²³Ne in the p1/2–s1/2–d5/2 shell model with a surface delta force

²³Ne is modelled as four protons and seven neutrons outside an inert ¹²C core, in the finite basis of the orbits 0p1/2, 1s1/2 and 0d5/2 at ε = 0, 3.1 and 3.9 MeV. They interact only through the surface delta force −4πA δ(Ω₁₂), with all radial integrals set to 1 and A = 0.6 MeV for pairs of isospin 0 and 0.8 MeV for isospin 1. Bound the ground-state energy E, the lowest of 3,147 levels.

After allowing for any numerical error, bounds are rounded outwards (lower ones down, upper ones up). Gaps come from the printed numbers, and each set of other percentages is rounded to sum to 100%.

Diagonal elements of the interaction V, in MeV:
p1/2–p1/2, J = 0, 1: −0.80, −0.60
p1/2–s1/2, J = 0, 1: −1.20, −0.80 (T = 0) and 0, −0.53 (T = 1)
p1/2–d5/2, J = 2, 3: −1.20, −0.69 (T = 0) and 0, −0.69 (T = 1)
s1/2–s1/2, J = 0, 1: −0.80, −0.60
s1/2–d5/2, J = 2, 3: −0.48, −1.20 (T = 0) and −0.96, 0 (T = 1)
d5/2–d5/2, J = 0…5: −2.40, −0.98, −0.55, −0.55, −0.23, −0.86
Between J = 0 pairs in p1/2, s1/2, d5/2, V ≈ [−0.80, −0.80, −1.39; −0.80, −0.80, −1.39; −1.39, −1.39, −2.40].

Average over all determinants of protons (p1/2)² (s1/2)², neutrons (p1/2)² (s1/2)² (d5/2)³. Pair counts times means of the unrounded V, isospin 0 then 1, are 3·(−0.600) + 3·(−0.800) for p1/2–p1/2, 4·(−0.900) + 12·(−0.400) for p1/2–s1/2, 3·(−0.900) + 9·(−0.400) for p1/2–d5/2, 3·(−0.600) + 3·(−0.800) for s1/2–s1/2, 3·(−0.900) + 9·(−0.400) for s1/2–d5/2 and 3·(−0.480) for d5/2–d5/2. With Σε = 24.1, this centroid, which E can't exceed, is about −6.74.

H is the sum over 55 pairs of V + (ε₁ + ε₂)/10, whose lowest eigenvalues, with their (J, T), are at least −3.434 (0⁺, 1), −1.236 (1⁺, 0), −1.011 (3⁺, 0) and −0.891 (0⁻, 0). So E ≥ 55·(−3.434) ≥ −188.87. By Sasaki's bound one pair state holds at most (11 − 1)/2 = 5 pairs, so filling the multiplets gives E ≥ 15·(−3.434) + 15·(−1.236) + 25·(−1.011) ≥ −95.33.

Minimizing ⟨H⟩ over two-body density matrices that obey necessary conditions gives a lower bound. Coupled to good angular momentum, the matrix has 30 entries, with ⟨T²⟩ ≥ 15/4. D, Q and G require ⟨O†O⟩ ≥ 0 for O = aa, a†a† and a†a, and T1 and T2 require ⟨O†O + OO†⟩ ≥ 0 for a†a†a† and a†a†a, in blocks labelled by the rank, parity and isospin of O. Where a row's optimum clearly violates a block not yet imposed, one is named. The last row gives up isospin averaging, to fix exactly Z = 4 valence protons.
conditions | blocks, largest size | E ≥ | gap | violated eigenvalue | time
D | 16, 3 | −188.84 | 3499% | G(1⁺, 0): −6.7 | 20 ms
DQ | 32, 3 | −123.08 | 2199% | G(1⁺, 0): −3.5 | 40 ms
DG | 36, 3 | −19.05 | 143% | Q(1⁺, 0): −0.18 | 40 ms
DQG | 52, 3 | −18.51 | 133% | T2(3/2⁺, 1/2): −0.24 | 50 ms
+T1 | 75, 8 | −16.17 | 86% | T2(3/2⁺, 1/2): −0.11 | 90 ms
+T2 | 102, 24 | −14.65 | 56% | – | 0.2 s
+sharp Z | 110, 48 | −13.96 | 43% | – | 0.8 s
From above, Hartree–Fock (0.1 s) gives −9.60 and diagonalization in the better parity sector (1,568 states, 0.1 s) gives −11.80. So −13.96 ≤ E ≤ −11.80 MeV, with the lower bound from the +sharp Z row, whose own certificate isn't printed. Gaps to that upper bound are shares of 5.06 MeV, the trial state's gain below the centroid.

In the trial state, the DQG certificate's squares make up its gap of 6.71 MeV (G 65%, D 30%, Q 5%). Of its 20 G blocks, these matter most. Listed, from unrounded values, are the lowest eigenvalue at the DQ optimum, the MeV lost if the block is dropped, its squares' value in the trial state, and the main transitions in its leading square.
block | eigenvalue | loss | value | transitions
(3⁺, 0) | −3.47 | 5.7 | 0.97 | 48% d5/2→s1/2, 26% d5/2→d5/2, 26% s1/2→d5/2
(1⁺, 0) | −3.47 | 4.6 | 0.73 | 95% d5/2→d5/2, 5% p1/2→p1/2
(3⁻, 0) | −2.75 | 1.2 | 0.30 | 81% d5/2→p1/2, 19% p1/2→d5/2
(1⁺, 1) | −0.83 | 0.82 | 0.91 | 39% d5/2→d5/2, 35% p1/2→p1/2, 26% s1/2→s1/2
(3⁺, 1) | −0.83 | 0.52 | 1.28 | 47% d5/2→d5/2, 32% d5/2→s1/2, 21% s1/2→d5/2
(1⁻, 0) | −2.62 | 0.46 | 0.06 | 82% s1/2→p1/2, 18% p1/2→s1/2
(2⁻, 0) | −2.75 | 0.29 | 0.10 | 89% d5/2→p1/2, 11% p1/2→d5/2
(0⁻, 1) | −0.62 | 0.011 | 0.01 | 87% s1/2→p1/2, 13% p1/2→s1/2

The orbits' occupations (uncertified), and the number of pairs in the fullest J = 0 isotriplet, with I the total spin:
optimum | p1/2 | s1/2 | d5/2 | pairs | ⟨I²⟩
DQ | 2.74 | 2.21 | 6.05 | 36.24 | −380.6
DQG | 3.54 | 2.18 | 5.29 | 3.48 | 0.0
+T1 | 3.63 | 2.31 | 5.05 | 3.48 | 0.0
+T2 | 3.73 | 2.67 | 4.60 | 3.13 | 0.4
Hartree–Fock | 4.00 | 2.41 | 4.59 | 3.00 | 13.9
diagonalization | 3.80 | 2.52 | 4.68 | 3.00 | 8.8
The +T2 optimum is still no state, as an odd number of nucleons has ⟨I²⟩ ≥ 3/4.

The lowest level of each of these spins, with the same H, has these two lower bounds and upper bound:
I | DQG | +T2, proton number fixed exactly | E ≤
1/2 | −18.49 | −13.89 | −11.71
3/2 | −18.40 | −13.62 | −11.55
5/2 | −18.20 | −13.13 | −11.80
7/2 | −17.86 | −12.41 | −10.22
9/2 | −17.35 | −11.43 | −9.77
11/2 | −16.67 | −10.16 | −7.89
13/2 | −15.80 | −8.59 | −7.29
These figures can't order I = 1/2, 3/2 or 7/2 against I = 5/2. Above the I = 5/2 level, I = 9/2 lies at 0.37 to 3.36, I = 11/2 lies at 1.64 to 5.24 and I = 13/2 lies at 3.21 to 5.84 MeV.